The vorticity at which a superconducting disc nucleates in a uniform field

The linearized Ginzburg–Landau operator H = (−i∇ − A)² acts on the continuum disc r < 1, with ∂ψ/∂r = −2ψ at r = 1. The field is B = 6, plus a line of 0.5 flux quanta at the centre, where ψ vanishes, so A_φ = 0.5/r + 3r. Which angular factor e^(imφ) has the lowest level E, and what is E?

Bounds are rounded outwards (lower ones down, upper ones up). Gaps come from the printed numbers.

The enclosed flux is Φ = 0.5 + 3r² quanta, and sector m has the potential (m − Φ)²/r². Since 0.5 ≤ Φ ≤ 3.5, any m < 0 or m > 4 has a higher potential everywhere than the nearer of those two, and can't be lowest. Put x = r² and write the radial function as r^|m − 0.5| f(x). For f > 0 obeying the boundary conditions, a sector's lowest level lies within the range of Hf/f (Barta). When its numerator and denominator are expanded in x^j(1 − x)^(n − j), with n the larger degree, Hf/f is a weighted mean of the ratios of their coefficients. Numerical solutions suggest separating the sectors at 6.3.

m = 1: Hf = −4x f″ − 6f′ − (3 − 9x)f, with f′(1) = −(5/4)f(1).
  f = 16 − 23x + 16x² − 6x³ + x⁴, f′ = −23 + 32x − 18x² + 4x³,
  Hf/f = (90 − 107x − 3x² + 90x³ − 57x⁴ + 9x⁵)/(16 − 23x + 16x² − 6x³ + x⁴).
The ratios are 90/16 ≈ 5.63, 343/57 ≈ 6.02, 469/84 ≈ 5.58, 339/64 ≈ 5.30, 136/25 ≈ 5.44, 22/4 ≈ 5.50, all below 6.3.

m = 0: Hf = −4x f″ − 6f′ + (3 + 9x)f, with f′(1) = −(5/4)f(1).
  f = 9 − 5x, f′ = −5,
  Hf/f = (57 + 66x − 45x²)/(9 − 5x).
The ratios are 57/9 ≈ 6.33, 180/13 ≈ 13.85, 78/4 ≈ 19.50, all above 6.3.

m = 2: Hf = −4x f″ − 10f′ − (9 − 9x)f, with f′(1) = −(7/4)f(1).
  f = 41 − 63x + 44x² − 17x³ + 3x⁴, f′ = −63 + 88x − 51x² + 12x³,
  Hf/f = (261 − 296x − 45x² + 285x³ − 180x⁴ + 27x⁵)/(41 − 63x + 44x² − 17x³ + 3x⁴).
The ratios are 261/41 ≈ 6.37, 1009/142 ≈ 7.11, 1381/202 ≈ 6.84, 984/147 ≈ 6.69, 376/54 ≈ 6.96, 52/8 ≈ 6.50, all above 6.3.

m = 3: Hf = −4x f″ − 14f′ − (15 − 9x)f, with f′(1) = −(9/4)f(1).
  f = 26 − 40x + 23x² − 5x³, f′ = −40 + 46x − 15x²,
  Hf/f = (170 + 6x − 375x² + 282x³ − 45x⁴)/(26 − 40x + 23x² − 5x³).
The ratios are 170/26 ≈ 6.54, 686/64 ≈ 10.72, 663/59 ≈ 11.24, 230/25 ≈ 9.20, 38/4 ≈ 9.50, all above 6.3.

m = 4: Hf = −4x f″ − 18f′ − (21 − 9x)f, with f′(1) = −(11/4)f(1).
  f = 30 − 46x + 25x² − 5x³, f′ = −46 + 50x − 15x²,
  Hf/f = (198 + 136x − 549x² + 330x³ − 45x⁴)/(30 − 46x + 25x² − 5x³).
The ratios are 198/30 ≈ 6.60, 928/74 ≈ 12.54, 1047/67 ≈ 15.63, 432/27 ≈ 16.00, 70/4 ≈ 17.50, all above 6.3.

So the ground state has m = 1. Polynomials fitted to flatten Hf/f about the numerical energies, checked exactly, for it and for m = 2, which lies about 1.14 higher:
degree | E ≥ | E ≤ | m = 2 level ≥ | ≤ | E's gap/splitting | seconds
3 | 5.17 | 5.94 | 6.1 | 7.3 | 0.68 | 0.01
4 | 5.592 | 5.675 | 6.70 | 6.85 | 0.073 | 0.01
6 | 5.63911 | 5.63968 | 6.77746 | 6.77835 | 5.0e-4 | 0.02
8 | 5.6393944 | 5.6393963 | 6.7779020 | 6.7779049 | 1.7e-6 | 0.03

The candidate sectors' lowest levels are about 11.639 (m = 0), 5.639 (m = 1), 6.778 (m = 2), 9.748 (m = 3) and 14.731 (m = 4). The commutator bound H ≥ B would claim 6, which is false here: it omits a boundary term.

The lowest sector as B is scaled, with the flux line fixed:
factor | m | lower | upper
0.3 | 1 | 4.2023 | 4.2024
0.55 | 1 | 4.3170 | 4.3171
0.85 | 1 | 5.0566 | 5.0567
1 | 1 | 5.6393 | 5.6394
1.1 | 1 | 6.0944 | 6.0945